Choosing operators to bound an observable: two empty orbitals and three lone pairs of glycolic acid with its C3–O4 bond stretched to 2.40 Å

Glycolic acid (C₂H₄O₃, SMILES OCC(=O)O, with its heavy atoms numbered from the left), with its C3–O4 bond stretched from 1.20 to 2.40 Å. Its heavy atoms lie in the xy plane. We keep 6 electrons in 5 localized RHF/6-31G orbitals, and freeze the other 34. Filled in the mean field: 1 = sp(C3), 2 = p(O4), 3 = pz(O4). Empty: 4 = pz(C3), 5 = p′(O4).

Let a_p and b_p remove an up and a down electron from orbital p, and E_pq = a_p†a_q + b_p†b_q. Then H = Σ h_pq E_pq + ½ Σ (pq|rs) (E_pq E_rs − δ_qr E_ps) is defined by these rounded integrals, with h_pq = h_qp and (pq|rs) = (qp|rs) = (rs|pq). Any others are set to zero. That can drop small repulsion integrals, apart from their mean field, which we add to h. With that and the rounding, this H is only a model of the active space. Energies are in millihartree.
h11 = −2318, h22 = −3260, h33 = −3266, h44 = −1631, h55 = −3182, h12 = −1, h15 = 343, h34 = 64
(11|11) = 618, (11|22) = 295, (11|33) = 295, (11|44) = 505, (11|55) = 352, (22|22) = 783, (22|33) = 708, (22|44) = 206, (22|55) = 679, (33|33) = 790, (33|44) = 207, (33|55) = 681, (44|44) = 577, (44|55) = 252, (55|55) = 729
(12|12) = 4, (13|13) = 4, (14|14) = 65, (15|15) = 69, (23|23) = 39, (25|25) = 37, (34|34) = 2, (35|35) = 37, (45|45) = 7
(11|15) = 94, (11|34) = 8, (22|15) = −114, (22|34) = −24, (33|15) = −115, (33|34) = −28, (44|15) = 95, (44|34) = 12, (55|15) = −108, (55|34) = −21
(12|25) = −10, (13|14) = 5, (13|35) = −10, (13|45) = 2, (14|45) = 20, (15|34) = 9, (23|24) = −2, (35|45) = −2

E₀ is the lowest energy of this finite-basis H for 6 electrons with total spin 0. ⟨H⟩ is linear in the moments γ_pq = ⟨E_pq⟩ and Γ(pq|rs) = ⟨E_pq E_rs⟩ − δ_qr γ_ps, the spin-free one- and two-electron reduced density matrices (RDMs). As H is real, we can take the state to be real, with γ_pq = γ_qp and Γ(pq|rs) = Γ(rs|pq) = Γ(qp|sr). Minimizing ⟨H⟩ over all values of the moments that meet a chosen set of necessary conditions is a semidefinite program, and gives a lower bound (the variational 2-RDM method, or bootstrap).

Our operators are the excitations E_pq, the triplet excitations M_pq = √6 b_p†a_q, the singlet pairs S_pq = b_q a_p + b_p a_q, the triplet pairs T_pq = √6 a_q a_p, the hole pairs S† and T†, and c_p = √2 a_p and c†. The square roots only clear fractions. Averaging a state over all directions of its spin leaves γ and Γ unchanged, so we always do so, for trial states too. Then γ and Γ determine the averages of our operators' products. Normal ordering gives
⟨E_pq†E_rs⟩ = δ_pr γ_qs + Γ(qp|rs)
⟨M_pq†M_rs⟩ = 3δ_pr γ_qs − Γ(qp|rs) − 2Γ(qs|rp)
⟨S_pq†S_rs⟩ = Γ(pr|qs) + Γ(ps|qr)
For holes, add 2δ_pq w_rs + 2δ_rs w_pq − δ_ps w_rq − δ_rq w_ps to each Γ(pq|rs), where w = δ − γ.

The N-representability conditions that we impose are:
- Sum rules, two for the number of electrons and one for the total spin: Σ γ_pp = 6, Σ_r Γ(pq|rr) = 5γ_pq and Σ_r Γ(pr|rq) = −γ_pq.
- Box bounds: 0 ≤ γ_pp ≤ 2, 0 ≤ Γ(pp|qq) ≤ 4, and any other γ is within ±1 and Γ within ±2.
- ⟨A†A⟩ ≥ 0 for each single operator A above.
- The square O†O has ⟨O†O⟩ ≥ 0 for every real combination O of the operators in a chosen basis, so that their moment matrix ⟨A†B⟩ is positive semidefinite. It has a block for each type of operator, and the constant 1 counts as type E. Complete blocks give the P (S, T), Q (S†, T†) and G (E, M) conditions.

This H is small enough to diagonalize, so we do that first. To make a trial state, we take the main kets of the exact lowest state, and optimize and round their amplitudes. This trial state, which we don't normalize, gives an upper bound. In its kets, pq creates the singlet pair a_p†b_q† + a_q†b_p†, and pp creates a_p†b_p†.
ψ = 20|11 22 33⟩ − 5|11 22 55⟩ − 4|11 33 55⟩ − 2|15 22 34⟩ − 2|22 33 44⟩ + |11 22 34⟩ − |14 22 35⟩ − |22 33 55⟩
Its energy is U ≈ −10427.852, and its correlation energy, counted from its first ket, is 29. The orbitals hold 1.95, 1.93, 1.86, 0.05 and 0.21 electrons. By the gap we mean U minus the lower bound, and by a gain or loss a rise or fall of the lower bound. We also solve with complete blocks beforehand, and use that bound and E₀ to judge our progress and decide when to stop.

We want to bound X = Γ(12|12) in the lowest state with this number and spin. It is twice the amplitude for moving a pair between orbitals 1 and 2, and is 0.02 in ψ. That lowest state has ⟨H⟩ ≤ U, so we add that to the conditions, and find the least and the greatest X that they allow. We start from 10 operators, add 25 by a greedy search for the energy's bound, and drop 8 that add little to it. That gives this basis:
Block E: 1, E14, E15, E22, E33, E34, E51, E54, E55
Block S: S11, S15, S22, S33, S34, S44, S55
Block S†: S13†, S14†, S22†, S33†, S45†
Block T: T14, T15, T34, T35
Block T†: T13†, T45†

We first find the interval that complete blocks allow, so that we can stop if ours gets nearly as narrow. At each step we look for single operators or groups of up to three that would rule out the solution at either end, and shortlist them by cheap estimates that use ψ. We try each candidate by solving for both ends again, and keep the one that narrows the interval most per operator. Those that we show or work through are picked afterwards: the winner, the best for each end and for the energy, and a sample that favours the better ones. We give each with the lowest eigenvalue that its block would have at each end's solution, and with what it would gain for the energy's own lower bound. The ends are rounded outwards, and their rises and falls follow from the rounded ends. Choices are made before rounding, and ties or very near ties are broken arbitrarily. Gains, losses and computed bounds follow from the rounded gaps, so a very small gain or loss shows as zero. Moments, matrix entries, weights and other diagnostics are each rounded from unrounded values, so they can disagree in the last digits, or show as zero when small. Numbers are computed in floating point unless they are called proved. Proved bounds are also rounded outwards, and the proof rounds U up. By the minimizer we mean the optimal moments, taken near their analytic centre if they aren't unique.

Step 1. Now −2.00 ≤ X ≤ 2.00, and the gap is 76.1. We try 22 candidates, and show 7.
The solution with the greatest X has Γ(12|12) = 2.00 (0.02 in ψ; coefficient 4 in ⟨H⟩, counting every term with this moment), γ11 = 1.99, γ22 = 2.00, Γ(11|11) = 1.99 and Γ(22|22) = 2.00. For O = S11† − S22†,
⟨O†O⟩ = [4 − 4γ11 + 2Γ(11|11)] + [4 − 4γ22 + 2Γ(22|22)] − 4Γ(12|12) = 0.02 + 0.00 − 8.00 = −7.98, against 0.11 in ψ.
add | eigenvalue at the least X | at the greatest | rise of the least X | fall of the greatest | gain for the energy
E12 | −1.3 | −1.3 | 0.00 | 0.00 | 1.0
M12, M21 | −6.0 | −6.0 | 1.07 | 1.09 | 0.2
S11† | −4.0 | −4.0 | 1.06 | 1.14 | 0.7
S12† | −0.55 | −0.55 | 0.00 | 0.00 | 0.0
S15† | −0.18 | −0.24 | 0.00 | 0.00 | 11.6
S24† | −0.63 | −0.64 | 0.00 | 0.00 | 0.0
c1†, c2† | −1.0 | −1.0 | 0.00 | 0.00 | 1.5
We keep S11†, which puts a singlet pair into sp(C3).

Step 2. Now −0.94 ≤ X ≤ 0.86, and the gap is 75.4. We try 20 candidates, and show 6.
The solution with the least X has γ55 = 1.59 (0.21 in ψ), Γ(35|35) = −1.35 (−0.43 in ψ; coefficient 37 in ⟨H⟩), γ33 = 1.74, Γ(33|33) = 1.55 and Γ(55|55) = 1.19. For O = S33† + S55†,
⟨O†O⟩ = [4 − 4γ33 + 2Γ(33|33)] + [4 − 4γ55 + 2Γ(55|55)] + 4Γ(35|35) = 0.14 + 0.02 − 5.40 = −5.24, against 2.0 in ψ.
add | at the least | at the greatest | rise | fall | energy
E13 | −0.90 | −0.85 | 0.02 | 0.02 | 0.6
M35, M53 | −3.2 | −2.9 | 0.10 | 0.05 | 0.0
S34† | −0.80 | −0.88 | 0.02 | 0.01 | 2.7
S35† | −1.1 | −1.1 | 0.02 | 0.01 | 0.1
S55† | −2.6 | −2.5 | 0.34 | 0.21 | 20.0
T14† | −1.1 | −0.75 | 0.09 | 0.05 | 0.0
We keep S55†, which puts a singlet pair into p′(O4).

Step 3. Now −0.591 ≤ X ≤ 0.646, and the gap is 55.4. We try 23 candidates, and show 8.
The solution with the least X has Γ(13|45) = −1.18 (−0.01 in ψ; coefficient 4 in ⟨H⟩), γ33 = 1.73, γ44 = 0.47, Γ(13|31) = −1.52 and Γ(45|54) = −0.06. For O = E13 + 0.9 E54,
⟨O†O⟩ = [γ33 + Γ(13|31)] + 0.81[γ44 + Γ(45|54)] + 1.8Γ(13|45) = 0.21 + 0.33 − 2.12 = −1.58, against 0.09 in ψ.
add | at the least | at the greatest | rise | fall | energy
E12 | −0.48 | −0.79 | 0.006 | 0.008 | 1.0
E13 | −0.88 | −0.55 | 0.032 | 0.014 | 0.9
E21 | −0.54 | −0.90 | 0.001 | 0.002 | 1.1
E31 | −0.58 | −0.75 | 0.022 | 0.021 | 0.7
E53 | −0.16 | −0.011 | 0.009 | 0.000 | 1.6
S15† | −1.2 | −1.1 | 0.150 | 0.115 | 19.2
S34† | −0.76 | −0.70 | 0.021 | 0.012 | 2.7
T24 | −1.5 | −1.7 | 0.000 | 0.000 | 0.0
We keep S15†, which puts a singlet pair into sp(C3) and p′(O4).

Step 4. Now −0.441 ≤ X ≤ 0.531, and the gap is 36.2. We try 23 candidates, and show 10.
The solution with the greatest X has Γ(13|14) = −0.58 (0.01 in ψ; coefficient 10 in ⟨H⟩), γ11 = 1.64, γ44 = 0.37, Γ(13|31) = −1.61 and Γ(14|41) = −0.19. For O = E31 + 0.9 E14,
⟨O†O⟩ = [γ11 + Γ(13|31)] + 0.81[γ44 + Γ(14|41)] + 1.8Γ(13|14) = 0.03 + 0.15 − 1.04 = −0.86, against 0.18 in ψ.
add | at the least | at the greatest | rise | fall | energy
E13 | −0.66 | −0.47 | 0.032 | 0.015 | 0.9
E24 | −0.66 | −0.63 | 0.000 | 0.000 | 0.0
E25 | −0.39 | −0.44 | 0.000 | 0.000 | 0.0
E31 | −0.59 | −0.76 | 0.032 | 0.035 | 1.0
E35 | −0.56 | −0.49 | 0.025 | 0.021 | 0.1
M11, M51 | −0.86 | −0.31 | 0.061 | 0.018 | 0.0
S23† | −0.63 | −0.63 | 0.000 | 0.000 | 0.0
S34† | −0.74 | −0.78 | 0.027 | 0.018 | 2.7
T23† | −0.92 | −1.0 | 0.000 | 0.000 | 0.0
c1†, c2† | −0.45 | −0.44 | 0.011 | 0.008 | 1.7
We keep E31, which moves an electron from sp(C3) to pz(O4).

Step 5. Now −0.409 ≤ X ≤ 0.496, and the gap is 35.2. We try 22 candidates, and show 8.
The solution with the least X has Γ(12|12) = −0.409 (0.02 in ψ; coefficient 4 in ⟨H⟩), Γ(11|11) = 1.447 (1.93 in ψ), Γ(22|22) = 1.39 (1.93 in ψ), γ11 = 1.580, γ22 = 1.387, γ44 = 0.42, Γ(14|14) = −0.28, Γ(24|24) = −0.02 and Γ(44|44) = 0.07. For O = S11† + 0.6 S22† + 0.2 S44†,
⟨O†O⟩ = [4 − 4γ11 + 2Γ(11|11)] + 0.36[4 − 4γ22 + 2Γ(22|22)] + 0.04[4 − 4γ44 + 2Γ(44|44)] + 2.4Γ(12|12) + 0.8Γ(14|14) + 0.48Γ(24|24) = 0.574 + 0.444 + 0.098 − 0.982 − 0.224 − 0.010 = −0.100, against 0.15 in ψ.
add | at the least | at the greatest | rise | fall | energy
E12 | −0.63 | −0.80 | 0.007 | 0.010 | 1.0
E25 | −0.37 | −0.46 | 0.000 | 0.000 | 0.0
E45 | −0.53 | −0.36 | 0.024 | 0.019 | 0.7
M11, M51 | −0.70 | −0.24 | 0.049 | 0.013 | 0.0
M12, M22 | −1.6 | −1.8 | 0.000 | 0.000 | 0.0
S12 | −0.93 | −0.76 | 0.000 | 0.000 | 0.0
S35† | −0.77 | −0.43 | 0.009 | 0.007 | 0.0
S44† | −0.094 | −0.052 | 0.032 | 0.015 | 3.4
We keep S44†, which puts a singlet pair into pz(C3).

Step 6. Now −0.377 ≤ X ≤ 0.481, and the gap is 31.8. We try 21 candidates, and show 8.
The solution with the least X has Γ(13|45) = −0.83 (−0.01 in ψ; coefficient 4 in ⟨H⟩), γ33 = 1.71, γ44 = 0.42, Γ(13|31) = −1.56 and Γ(45|54) = −0.01. For O = E13 + 0.9 E54,
⟨O†O⟩ = [γ33 + Γ(13|31)] + 0.81[γ44 + Γ(45|54)] + 1.8Γ(13|45) = 0.15 + 0.33 − 1.49 = −1.01, against 0.09 in ψ.
add | at the least | at the greatest | rise | fall | energy
E13 | −0.57 | −0.42 | 0.024 | 0.016 | 0.4
E35 | −0.35 | −0.28 | 0.001 | 0.005 | 0.3
E45 | −0.51 | −0.35 | 0.021 | 0.017 | 0.3
E53 | −0.22 | −0.10 | 0.018 | 0.001 | 1.2
M11, M51 | −0.65 | −0.26 | 0.047 | 0.015 | 0.0
M11, M55 | −0.28 | −0.24 | 0.022 | 0.015 | 1.6
S34† | −0.78 | −0.66 | 0.017 | 0.015 | 2.1
S35† | −0.73 | −0.39 | 0.009 | 0.005 | 0.0
We keep E13, which moves an electron from pz(O4) to sp(C3).

Step 7. Now −0.353 ≤ X ≤ 0.465, and the gap is 31.4. We try 21 candidates, and show 9.
The solution with the greatest X has Γ(12|22) = 0.73 (0.00 in ψ; coefficient 0 in ⟨H⟩), γ22 = 1.33 (1.93 in ψ), Γ(11|22) = 2.14, Γ(12|21) = −1.14 and Γ(22|22) = 1.33. For O = M22 + 0.8 M12,
⟨O†O⟩ = [3γ22 − 3Γ(22|22)] + 0.64[3γ22 − 2Γ(11|22) − Γ(12|21)] − 4.8Γ(12|22) = 0.00 + 0.54 − 3.50 = −2.96, against 0.09 in ψ.
add | at the least | at the greatest | rise | fall | energy
E12 | −0.68 | −0.79 | 0.007 | 0.009 | 1.0
E23 | −0.55 | −0.46 | 0.000 | 0.000 | 0.0
E35 | −0.41 | −0.25 | 0.003 | 0.005 | 0.6
M11, M51 | −0.57 | −0.25 | 0.040 | 0.016 | 0.0
M11, M55 | −0.28 | −0.25 | 0.024 | 0.015 | 1.7
M12, M22 | −1.7 | −1.8 | 0.000 | 0.000 | 0.0
M24, M32 | −1.4 | −1.2 | 0.010 | 0.009 | 1.8
S34† | −0.84 | −0.66 | 0.018 | 0.016 | 2.1
T23† | −0.94 | −1.0 | 0.000 | 0.000 | 0.0
We keep S34†, which puts a singlet pair into pz(O4) and pz(C3).

Step 8. Now −0.335 ≤ X ≤ 0.449, and the gap is 29.34. We try 21 candidates, and show 10.
The solution with the least X has Γ(13|35) = 0.64 (0.01 in ψ; coefficient −20 in ⟨H⟩) and Γ(11|33) = 2.87 (3.65 in ψ). For A = S13† and B = S35†,
⟨A†A⟩ = 2 − γ11 − γ33 + Γ(11|33) + Γ(13|31) = 0.02
⟨A†B⟩ = −γ15 + Γ(13|35) + Γ(15|33) = 0.55, ⟨B†B⟩ = 2 − γ33 − γ55 + Γ(33|55) + Γ(35|53) = 0
So O = A − B has ⟨O†O⟩ = −1.1, against 0.02 in ψ.
add | at the least | at the greatest | rise | fall | energy
E12 | −0.69 | −0.77 | 0.008 | 0.009 | 1.06
E21 | −0.82 | −0.88 | 0.007 | 0.004 | 1.37
E43 | −0.11 | −0.12 | 0.015 | 0.015 | 2.03
E53 | −0.40 | −0.24 | 0.013 | 0.000 | 0.95
M11, M51 | −0.50 | −0.23 | 0.031 | 0.014 | 0.00
M12, M22 | −1.7 | −1.8 | 0.000 | 0.000 | 0.00
S23† | −0.63 | −0.63 | 0.000 | 0.000 | 0.00
S35† | −0.56 | −0.36 | 0.007 | 0.015 | 1.58
T23† | −0.94 | −1.0 | 0.000 | 0.000 | 0.00
c1†, c2† | −0.56 | −0.52 | 0.012 | 0.010 | 1.71
We keep E43, which moves an electron from pz(O4) to pz(C3).

Step 9. Now −0.320 ≤ X ≤ 0.434, and the gap is 27.31. We try 21 candidates, and show 6.
The solution with the greatest X has Γ(12|55) = 1.18 (0.00 in ψ; coefficient 0 in ⟨H⟩) and γ12 = 1 (0.00 in ψ; coefficient −2 in ⟨H⟩). For A = E21, B = E22 and C = E55,
⟨A†A⟩ = γ11 + Γ(12|21) = 0.51
⟨A†B⟩ = γ12 + Γ(12|22) = 1.73, ⟨B†B⟩ = γ22 + Γ(22|22) = 2.68
⟨A†C⟩ = Γ(12|55) = 1.18, ⟨B†C⟩ = Γ(22|55) = 0.44, ⟨C†C⟩ = γ55 + Γ(55|55) = 1.53
So O = A − 0.4B − 0.4C has ⟨O†O⟩ = −1.0, against 0.84 in ψ.
add | at the least | at the greatest | rise | fall | energy
E12 | −0.74 | −0.82 | 0.008 | 0.011 | 1.06
E21 | −0.93 | −1.0 | 0.007 | 0.005 | 1.34
E35 | −0.33 | −0.17 | 0.002 | 0.001 | 0.30
E41 | −0.080 | −0.047 | 0.027 | 0.013 | 2.77
M11, M51 | −0.52 | −0.18 | 0.029 | 0.009 | 0.00
S35† | −0.58 | −0.35 | 0.000 | 0.006 | 0.11
We keep E41, which moves an electron from sp(C3) to pz(C3).

Step 10. Now −0.293 ≤ X ≤ 0.421, and the gap is 24.54. We try 22 candidates, and show 10.
The solution with the greatest X has Γ(15|52) = −0.82 (0.00 in ψ; coefficient 0 in ⟨H⟩), γ55 = 0.84, Γ(15|51) = −0.36 and Γ(25|52) = −0.23. For O = E15 + 0.9 E25,
⟨O†O⟩ = [γ55 + Γ(15|51)] + 0.81[γ55 + Γ(25|52)] + 1.8Γ(15|52) = 0.48 + 0.49 − 1.48 = −0.51, against 0.10 in ψ.
add | at the least | at the greatest | rise | fall | energy
E12, E44 | −1.2 | −1.2 | 0.019 | 0.055 | 1.68
E21 | −1.0 | −1.0 | 0.009 | 0.005 | 1.37
E23 | −0.57 | −0.47 | 0.000 | 0.000 | 0.00
E24 | −0.75 | −0.69 | 0.000 | 0.000 | 0.00
E25 | −0.44 | −0.50 | 0.000 | 0.000 | 0.00
E44 | −0.083 | −0.038 | 0.009 | 0.048 | 0.59
M11, M55 | −0.27 | −0.25 | 0.035 | 0.020 | 1.62
S12 | −0.44 | −0.64 | 0.000 | 0.000 | 0.00
T24 | −1.3 | −1.5 | 0.000 | 0.000 | 0.00
c1†, c2† | −0.61 | −0.54 | 0.014 | 0.011 | 1.72
We keep E44, which counts the electrons in pz(C3).

Step 11. Now −0.284 ≤ X ≤ 0.373, and the gap is 23.95. We try 22 candidates, and show 10.
The solution with the greatest X has Γ(12|44) = 1.18 (0.00 in ψ; coefficient 0 in ⟨H⟩), γ22 = 1.44, γ44 = 0.31, Γ(12|21) = −1.14 and Γ(44|44) = 0.04. For O = E12 − E44,
⟨O†O⟩ = [γ22 + Γ(12|21)] + [γ44 + Γ(44|44)] − 2Γ(12|44) = 0.30 + 0.35 − 2.36 = −1.71, against 0.11 in ψ.
add | at the least | at the greatest | rise | fall | energy
E12 | −1.2 | −1.1 | 0.010 | 0.007 | 1.09
E21 | −1.3 | −1.1 | 0.010 | 0.005 | 1.36
E23 | −0.57 | −0.51 | 0.000 | 0.000 | 0.00
E24 | −0.74 | −0.74 | 0.000 | 0.000 | 0.00
E25 | −0.44 | −0.50 | 0.000 | 0.000 | 0.00
M11, M15 | −0.47 | −0.087 | 0.045 | 0.001 | 0.00
M11, M51 | −0.36 | −0.28 | 0.028 | 0.018 | 0.00
M11, M55 | −0.29 | −0.22 | 0.037 | 0.012 | 1.66
S12† | −0.76 | −0.61 | 0.000 | 0.000 | 0.00
S35† | −0.61 | −0.39 | 0.002 | 0.008 | 0.01
We keep M11 and M55.

Step 12. Now −0.247 ≤ X ≤ 0.361, and the gap is 22.29. We try 22 candidates, and show 10.
The solution with the least X has Γ(14|35) = 0.40 (0.00 in ψ; coefficient 0 in ⟨H⟩), Γ(13|35) = 0.52 (0.01 in ψ; coefficient −20 in ⟨H⟩), Γ(13|41) = −0.30 (−0.09 in ψ; coefficient 10 in ⟨H⟩), γ33 = 1.70, γ34 = 0.35, γ44 = 0.32, Γ(13|31) = −1.44, Γ(14|41) = −0.27 and Γ(35|53) = −0.67. For O = E14 + 0.6 E13 − 0.6 E53,
⟨O†O⟩ = [γ44 + Γ(14|41)] + 0.36[γ33 + Γ(13|31)] + 0.36[γ33 + Γ(35|53)] + 1.2[γ34 + Γ(13|41)] − 1.2Γ(14|35) − 0.72Γ(13|35) = 0.05 + 0.09 + 0.37 + 0.06 − 0.48 − 0.37 = −0.28, against 0.66 in ψ.
add | at the least | at the greatest | rise | fall | energy
E12 | −1.2 | −1.1 | 0.009 | 0.008 | 1.07
E21 | −1.3 | −1.2 | 0.008 | 0.005 | 1.30
E35 | −0.35 | −0.26 | 0.000 | 0.000 | 0.00
E53 | −0.29 | −0.066 | 0.000 | 0.000 | 0.00
M12, M22 | −1.9 | −2.0 | 0.006 | 0.000 | 0.03
M15 | −0.76 | −0.21 | 0.063 | 0.014 | 0.51
M31, M54 | −0.0047 | −0.27 | 0.000 | 0.000 | 0.00
T25 | −1.0 | −1.0 | 0.000 | 0.000 | 0.00
T23† | −1.0 | −0.89 | 0.000 | 0.000 | 0.00
c1†, c2† | −0.63 | −0.55 | 0.014 | 0.009 | 1.71
We keep M15, which moves an electron from p′(O4) to sp(C3) and flips its spin.

Step 13. Now −0.184 ≤ X ≤ 0.347, and the gap is 21.78. We try 22 candidates, and show 8.
The solution with the least X has Γ(14|41) = −0.243 (−0.03 in ψ; coefficient 65 in ⟨H⟩), Γ(14|45) = −0.13 (0.00 in ψ; coefficient 40 in ⟨H⟩), Γ(11|44) = 0.243, Γ(15|44) = −0.05, Γ(44|55) = 0.49 and Γ(45|54) = 0.00. For O = S14 + 0.3 S45,
⟨O†O⟩ = [Γ(11|44) + Γ(14|41)] + 0.09[Γ(44|55) + Γ(45|54)] + 0.6[Γ(14|45) + Γ(15|44)] = 0.000 + 0.044 − 0.108 = −0.064, against less than 0.0001 in ψ.
add | at the least | at the greatest | rise | fall | energy
E21 | −1.3 | −1.2 | 0.009 | 0.005 | 1.33
E23 | −0.58 | −0.42 | 0.000 | 0.000 | 0.00
M12, M21, M22 | −2.9 | −2.1 | 0.020 | 0.016 | 1.96
M12, M22 | −2.0 | −2.1 | 0.002 | 0.001 | 0.03
S14, S45 | −0.057 | −0.077 | 0.029 | 0.036 | 2.87
S12† | −0.69 | −0.56 | 0.000 | 0.000 | 0.00
T15†, T34† | −0.075 | −0.48 | 0.000 | 0.002 | 0.07
c1†, c2† | −0.73 | −0.57 | 0.013 | 0.009 | 1.74
We keep S14 and S45.

Step 14. Now −0.155 ≤ X ≤ 0.311, and the gap is 18.91. We try 23 candidates, and show 10.
The solution with the least X has Γ(12|44) = 1.18 (0.00 in ψ; coefficient 0 in ⟨H⟩), γ22 = 1.81, γ44 = 0.31, Γ(12|21) = −1.50 and Γ(44|44) = 0.03. For O = E12 − E44,
⟨O†O⟩ = [γ22 + Γ(12|21)] + [γ44 + Γ(44|44)] − 2Γ(12|44) = 0.31 + 0.34 − 2.36 = −1.71, against 0.11 in ψ.
add | at the least | at the greatest | rise | fall | energy
E12 | −1.2 | −1.2 | 0.008 | 0.008 | 1.13
E12, E21 | −2.2 | −1.8 | 0.014 | 0.015 | 1.90
E21 | −1.4 | −1.3 | 0.010 | 0.006 | 1.37
E24 | −0.79 | −0.73 | 0.000 | 0.000 | 0.00
M12, M21, M22 | −2.9 | −2.2 | 0.019 | 0.016 | 1.96
M12, M22 | −2.0 | −2.1 | 0.002 | 0.000 | 0.02
S12† | −0.69 | −0.60 | 0.000 | 0.000 | 0.00
S25† | −0.61 | −0.61 | 0.000 | 0.000 | 0.00
T24 | −1.4 | −1.5 | 0.000 | 0.000 | 0.00
T15†, T34† | −0.044 | −0.31 | 0.000 | 0.001 | 0.29
We keep E12, which moves an electron from p(O4) to sp(C3).

Step 15. Now −0.147 ≤ X ≤ 0.303, and the gap is 17.78. We try 25 candidates, and show 6.
The solution with the least X has Γ(12|22) = 1.00 (0.00 in ψ; coefficient 0 in ⟨H⟩), γ12 = 0.55 (0.00 in ψ; coefficient −2 in ⟨H⟩), γ11 = 1.70 (1.95 in ψ), γ22 = 1.82, Γ(12|21) = −1.52 and Γ(22|22) = 1.82. For O = E21 − 0.4 E22,
⟨O†O⟩ = [γ11 + Γ(12|21)] + 0.16[γ22 + Γ(22|22)] − 0.8[γ12 + Γ(12|22)] = 0.18 + 0.58 − 1.24 = −0.48, against 0.69 in ψ.
add | at the least | at the greatest | rise | fall | energy
E21 | −0.72 | −0.23 | 0.006 | 0.007 | 0.77
E25 | −0.49 | −0.32 | 0.000 | 0.000 | 0.00
E35 | −0.23 | −0.22 | 0.001 | 0.001 | 0.04
E45 | −0.031 | −0.0036 | 0.001 | 0.000 | 0.02
M12, M21, M22 | −3.1 | −2.6 | 0.011 | 0.008 | 0.83
M51 | −0.0062 | −0.12 | 0.000 | 0.007 | 0.08
We keep E21, which moves an electron from sp(C3) to p(O4).

Step 16. Now −0.141 ≤ X ≤ 0.296, and the gap is 17.01. We try 24 candidates, and show 9.
The solution with the least X has Γ(12|51) = −0.26 (0.00 in ψ; coefficient 0 in ⟨H⟩) and Γ(11|22) = 3.20 (3.77 in ψ). For A = S15†, B = S12† and C = S22†,
⟨A†A⟩ = 2 − γ11 − γ55 + Γ(11|55) + Γ(15|51) = 0.19
⟨A†B⟩ = −γ25 + Γ(11|25) + Γ(12|51) = −0.29, ⟨B†B⟩ = 2 − γ11 − γ22 + Γ(11|22) + Γ(12|21) = 0.15
⟨A†C⟩ = 2Γ(12|52) = 0.22, ⟨B†C⟩ = −2γ12 + 2Γ(12|22) = 0.08, ⟨C†C⟩ = 4 − 4γ22 + 2Γ(22|22) = 0.35
So O = A + 0.9B − 0.5C has ⟨O†O⟩ = −0.42, against 0.091 in ψ.
add | at the least | at the greatest | rise | fall | energy
E25 | −0.16 | −0.064 | 0.000 | 0.000 | 0.00
E35, E53 | −0.39 | −0.26 | 0.004 | 0.002 | 0.22
E52 | −0.057 | −0.088 | 0.000 | 0.000 | 0.00
M22, M34 | −0.54 | −0.68 | 0.002 | 0.001 | 0.06
M34 | −0.21 | −0.35 | 0.000 | 0.001 | 0.01
M51 | −0.0051 | −0.12 | 0.000 | 0.007 | 0.09
S13 | −0.024 | −0.0016 | 0.004 | 0.000 | 0.35
S12† | −0.24 | −0.18 | 0.000 | 0.000 | 0.00
S35† | −0.23 | −0.20 | 0.000 | 0.000 | 0.05
We keep M51, which moves an electron from sp(C3) to p′(O4) and flips its spin.

Step 17. Now −0.141 ≤ X ≤ 0.289, and the gap is 16.92. We try 26 candidates, and show 11.
The solution with the least X has γ11 = 1.70 (1.95 in ψ) and Γ(12|51) = −0.26 (0.00 in ψ; coefficient 0 in ⟨H⟩). For A = M11, B = M25 and C = M51,
⟨A†A⟩ = 3γ11 − 3Γ(11|11) = 0.38
⟨A†B⟩ = −Γ(11|25) − 2Γ(12|51) = 0.55, ⟨B†B⟩ = 3γ55 − 2Γ(22|55) − Γ(25|52) = 0.52
⟨A†C⟩ = −3Γ(11|15) = 1.04, ⟨B†C⟩ = −3Γ(15|25) = 0, ⟨C†C⟩ = 3γ11 − 2Γ(11|55) − Γ(15|51) = 4.14
So O = A − 0.7B − 0.2C has ⟨O†O⟩ = −0.39, against 0.38 in ψ.
add | at the least | at the greatest | rise | fall | energy
E35 | −0.23 | −0.16 | 0.002 | 0.001 | 0.04
E35, E53 | −0.40 | −0.22 | 0.005 | 0.001 | 0.22
E52 | −0.056 | −0.086 | 0.000 | 0.000 | 0.00
M13, M53, M54 | −0.34 | −0.38 | 0.000 | 0.000 | 0.00
M25 | −0.27 | −0.071 | 0.000 | 0.000 | 0.00
M34 | −0.21 | −0.32 | 0.000 | 0.000 | 0.02
M44 | −0.049 | −0.10 | 0.004 | 0.010 | 0.12
S13 | −0.022 | −0.0049 | 0.004 | 0.001 | 0.34
S12† | −0.24 | −0.29 | 0.000 | 0.000 | 0.00
S24† | −0.39 | −0.000085 | 0.000 | 0.000 | 0.00
S25† | −0.41 | −0.22 | 0.002 | 0.000 | 0.02
We keep M44, which flips the spin in pz(C3).

Step 18. Now −0.137 ≤ X ≤ 0.279, and the gap is 16.80. We try 27 candidates, and show 7.
The solution with the least X has Γ(14|41) = −0.218 (−0.03 in ψ; coefficient 65 in ⟨H⟩), Γ(11|34) = 0.633 (0.17 in ψ; coefficient 16 in ⟨H⟩), Γ(11|33) = 2.94, Γ(11|44) = 0.244, Γ(13|31) = −1.39 and Γ(13|41) = −0.357. For O = S14 − 0.2 S13,
⟨O†O⟩ = [Γ(11|44) + Γ(14|41)] + 0.04[Γ(11|33) + Γ(13|31)] − 0.4[Γ(11|34) + Γ(13|41)] = 0.026 + 0.062 − 0.110 = −0.022, against 0.044 in ψ.
add | at the least | at the greatest | rise | fall | energy
E24 | −0.20 | −0.12 | 0.000 | 0.000 | 0.00
E35 | −0.17 | −0.17 | 0.001 | 0.003 | 0.03
M12 | −0.19 | −0.24 | 0.000 | 0.000 | 0.00
M12, M21, M22 | −0.87 | −1.4 | 0.003 | 0.000 | 0.06
M22 | −0.11 | −0.10 | 0.001 | 0.000 | 0.05
M43 | −0.10 | −0.057 | 0.000 | 0.000 | 0.00
S13 | −0.025 | −0.0050 | 0.004 | 0.001 | 0.39
We keep S13, which takes a singlet pair from sp(C3) and pz(O4).

Step 19. Now −0.133 ≤ X ≤ 0.278, and the gap is 16.41. We try 25 candidates, and show 7.
The solution with the greatest X has Γ(44|55) = 0.41 (0.03 in ψ) and Γ(34|55) = −0.23 (0.00 in ψ; coefficient −42 in ⟨H⟩). For A = M54, B = M13 and C = M53,
⟨A†A⟩ = 3γ44 − 2Γ(44|55) − Γ(45|54) = 0.12
⟨A†B⟩ = −Γ(13|45) − 2Γ(15|43) = −0.20, ⟨B†B⟩ = 3γ33 − 2Γ(11|33) − Γ(13|31) = 0.31
⟨A†C⟩ = 3γ34 − 2Γ(34|55) − Γ(35|54) = 1.17, ⟨B†C⟩ = −Γ(13|35) − 2Γ(15|33) = 0.48, ⟨C†C⟩ = 3γ33 − 2Γ(33|55) − Γ(35|53) = 3.86
So O = A + 0.5B − 0.3C has ⟨O†O⟩ = −0.50, against 0.40 in ψ.
add | at the least | at the greatest | rise | fall | energy
E24 | −0.18 | −0.047 | 0.000 | 0.000 | 0.00
E35 | −0.085 | −0.13 | 0.001 | 0.002 | 0.01
M13, M53, M54 | −0.33 | −0.37 | 0.000 | 0.000 | 0.00
M22 | −0.13 | −0.10 | 0.000 | 0.000 | 0.02
M22, M34 | −0.56 | −0.71 | 0.001 | 0.001 | 0.02
M35, M54 | 0 | −0.26 | 0.000 | 0.001 | 0.00
T15†, T25† | −0.20 | −0.084 | 0.000 | 0.000 | 0.00
We keep E35, which moves an electron from p′(O4) to pz(O4).

We have added 21 operators. We stop here to keep the program small. A greedy search for the energy's bound, in which we allow larger groups, would have added E12, E13, E21, E41, E43, E53, S13, S14, S45, S11†, S12†, S15†, S25†, S34†, S35†, S44† and S55† instead. It takes two more steps, which we undo because they gain less per operator than this search's threshold for a last step, about 1.3% of the gap. For X the threshold was 0.4% of the interval's width, so the comparison isn't on equal terms.
basis | least X | greatest X | energy's gap
chosen for X | −0.14 | 0.28 | 16.40
chosen for the energy | −0.12 | 0.28 | 15.11
complete | −0.09 | 0.24 | 13.13

For a proof, we bound H + fX from below with our basis, where 1/|f| is about the multiplier of the energy condition at each end. The certificates, rounded to rational numbers and verified in exact arithmetic, prove that in every state with this number and spin:
⟨H⟩ + 120X ≥ −10443.8, so ⟨H⟩ ≤ −10427.8 gives X ≥ −0.14.
⟨H⟩ − 140X ≥ −10466.5, so ⟨H⟩ ≤ −10427.8 gives X ≤ 0.28.
So we have proved −0.14 ≤ X ≤ 0.28 in the lowest state of this H with this number and spin. The exact state from our earlier diagonalization has X ≈ 0.02.